Lowest level of a polyomino of 19 squares with free, attractive and hard walls

· · · · A B ·
· C D E F · ·
G H I J K L M
N O P Q R S ·

In the union of these 19 unit squares, a particle has the energy ∫|∇ψ|² + ∮αψ², so that ∂ψ/∂n + αψ = 0 on the boundary. Here α = ∞ (hard, ψ = 0) along the top of AB; α = −0.5 along the right of F, the left of A and the right of S; and α = 0 (free, or Neumann) on every other wall. Bound the lowest eigenvalue λ, in the continuum, and decide its sign. Which shared edges matter most to the lower bound?

Bounds are rounded outwards (lower ones down, upper ones up). Gaps and losses come from the printed numbers.

Along a straight run of squares, the energy per unit probability is at least the lowest level of an interval with the same length and end coefficients.

direction | runs | length | α at the ends | level ≥
along x | AB | 2 | −0.5, 0 | −0.3599
along x | CDEF | 4 | −0.5, 0 | −0.2667
along x | GHIJKLM | 7 | 0, 0 | 0
along x | NOPQRS | 6 | −0.5, 0 | −0.2525
along y | AFKR | 4 | 0, ∞ | 0.1542
along y | B | 1 | 0, ∞ | 2.4674
along y | CHO, DIP, EJQ | 3 | 0, 0 | 0
along y | GN, LS | 2 | 0, 0 | 0
along y | M | 1 | 0, 0 | 0

No square's two runs are cheaper than C's, so slicing gives λ ≥ −0.2667.

From above, try a piecewise bilinear ψ with these corner values:

 ·  ·  ·  ·  0  0  0  ·
 ·  7  7  7  6  4  1  ·
 7  7  7  7  8 11 13 14
 7  7  7  8 10 12 15 14
 7  7  7  8 10 13 20  ·

Summed over A to S, ∫|∇ψ|² = (160 + 60 + 0 + 0 + 10 + 148 + 0 + 0 + 4 + 28 + 52 + 52 + 10 + 0 + 0 + 6 + 24 + 40 + 220)/6 = 407/3 and ∫ψ² = (304 + 84 + 1764 + 1764 + 1768 + 1960 + 1764 + 1764 + 1894 + 2464 + 3808 + 5878 + 7060 + 1764 + 1764 + 2028 + 2928 + 4576 + 8206)/36 = 26771/18. The integral of ψ² is 1142/3 where α = −0.5. So λ ≤ −984/26771 ≤ −0.03675.

Hersch's method gives each shared edge its own number p, and adds p∫ψ² over that edge to the energy on one side and −p∫ψ² on the other, which changes nothing in total. Each square then separates into intervals with these Robin coefficients at their ends (α at walls), and λ is at least the lowest square's level. The table gives each interval's two coefficients and its ground state, with rounded constants and coordinates measured within the square, and adds up the exact levels, each rounded down.

square | x ends: ground state | y ends: ground state | level ≥
A | (−0.5, 1.462): sin(0.418(1−x) + 0.28) | (−1.076, ∞): sinh(0.481(1−y)) | 0.1744 − 0.2315 = −0.0571
B | (−1.462, 0): cosh(1.59(1−x)) | (0, ∞): cos(πy/2) | −2.5253 + 2.4674 = −0.0579
C | (0, −0.068): cosh(0.264x) | (0.011, 0): cos(0.105(1−y)) | −0.0696 + 0.0109 = −0.0587
D | (0.068, −0.086): cosh(0.155x + 0.47) | (−0.034, 0): cosh(0.185(1−y)) | −0.0240 − 0.0344 = −0.0584
E | (0.086, 0.02): cos(0.323x − 0.26) | (−0.154, 0): cosh(0.403(1−y)) | 0.1040 − 0.1623 = −0.0583
F | (−0.02, −0.5): cosh(0.782x − 0.026) | (−0.168, 1.076): cos(0.744y + 0.22) | −0.6120 + 0.5532 = −0.0588
G | (0, −0.058): cosh(0.243x) | (0.001, 0): cos(0.0316(1−y)) | −0.0592 + 0.0009 = −0.0583
H | (0.058, −0.092): cosh(0.199x + 0.30) | (−0.008, −0.011): cosh(0.138y − 0.058) | −0.0398 − 0.0191 = −0.0589
I | (0.092, −0.137): cosh(0.242x + 0.40) | (−0.033, 0.034): sinh(0.0110(1−y) + 0.34) | −0.0585 − 0.0002 = −0.0587
J | (0.137, −0.239): cosh(0.373x + 0.38) | (−0.061, 0.154): cos(0.285y + 0.21) | −0.1395 + 0.0810 = −0.0585
K | (0.239, −0.287): cosh(0.344x + 0.86) | (−0.091, 0.168): cos(0.245y + 0.36) | −0.1185 + 0.0601 = −0.0584
L | (0.287, 0.058): cos(0.569x − 0.47) | (−0.34, 0): cosh(0.618(1−y)) | 0.3236 − 0.3823 = −0.0587
M | (−0.058, 0): cosh(0.243(1−x)) | (0, 0): 1 | −0.0592
N | (0, −0.057): cosh(0.241x) | (0, −0.001): cosh(0.0316y) | −0.0581 − 0.0011 = −0.0592
O | (0.057, −0.116): cosh(0.259x + 0.22) | (0, 0.008): cos(0.0893y) | −0.0670 + 0.0079 = −0.0591
P | (0.116, −0.184): cosh(0.302x + 0.40) | (0, 0.033): cos(0.181y) | −0.0915 + 0.0326 = −0.0589
Q | (0.184, −0.253): cosh(0.344x + 0.60) | (0, 0.061): cos(0.244y) | −0.1183 + 0.0597 = −0.0586
R | (0.253, −0.317): cosh(0.384x + 0.79) | (0, 0.091): cos(0.297y) | −0.1474 + 0.0883 = −0.0591
S | (0.317, −0.5): cosh(0.603x + 0.58) | (0, 0.34): cos(0.552y) | −0.3632 + 0.3047 = −0.0585

Hence λ ≥ −0.0592, set by M and N. Subdividing tightens this. Each row below uses the optimal p on its grid for the lower bound, and Rayleigh–Ritz with piecewise biquadratic functions for the upper one. The best trial state's kinetic energy is 0.105. Graded parts grow as 1:3:5:… from both ends.

parts per side | numbers p | functions | lower | upper | gap/kinetic energy | time
1 | 26 | 96 | −0.0587 | −0.0482 | 10% | 10 ms
2 equal | 128 | 344 | −0.0537 | −0.0494 | 4.1% | 20 ms
4 graded | 560 | 1296 | −0.0513 | −0.0500 | 1.2% | 60 ms
8 graded | 2336 | 5024 | −0.05053 | −0.05021 | 0.30% | 0.2 s
16 graded | 9536 | 19776 | −0.050312 | −0.050229 | 0.079% | 1.1 s

The attraction pulls λ below zero, which the bilinear trial state is the first to prove.

The undivided squares give −0.0587 with optimal p. Here one edge at a time is held at p = 0, a plain Neumann cut, and the others are re-optimized.

edge | size of its best p | λ ≥ | loss
L–S | 0.34 | −0.1267 | 0.0680
A–F | 1.08 | −0.1178 | 0.0591
R–S | 0.32 | −0.0941 | 0.0354
K–L | 0.29 | −0.0788 | 0.0201
Q–R | 0.25 | −0.0687 | 0.0100
L–M | 0.06 | −0.0670 | 0.0083
A–B | 1.46 | −0.0654 | 0.0067
J–K | 0.24 | −0.0636 | 0.0049
F–K | 0.17 | −0.0634 | 0.0047
P–Q | 0.18 | −0.0619 | 0.0032
E–J | 0.15 | −0.0600 | 0.0013
I–J | 0.14 | −0.0597 | 0.0010
K–R | 0.09 | −0.0597 | 0.0010
O–P | 0.12 | −0.0596 | 0.0009

No other edge costs more than the last row. The largest p, 1.46 at A–B, isn't the most needed: its two squares hold 0.8% of the best trial state, and those of L–S hold 28%.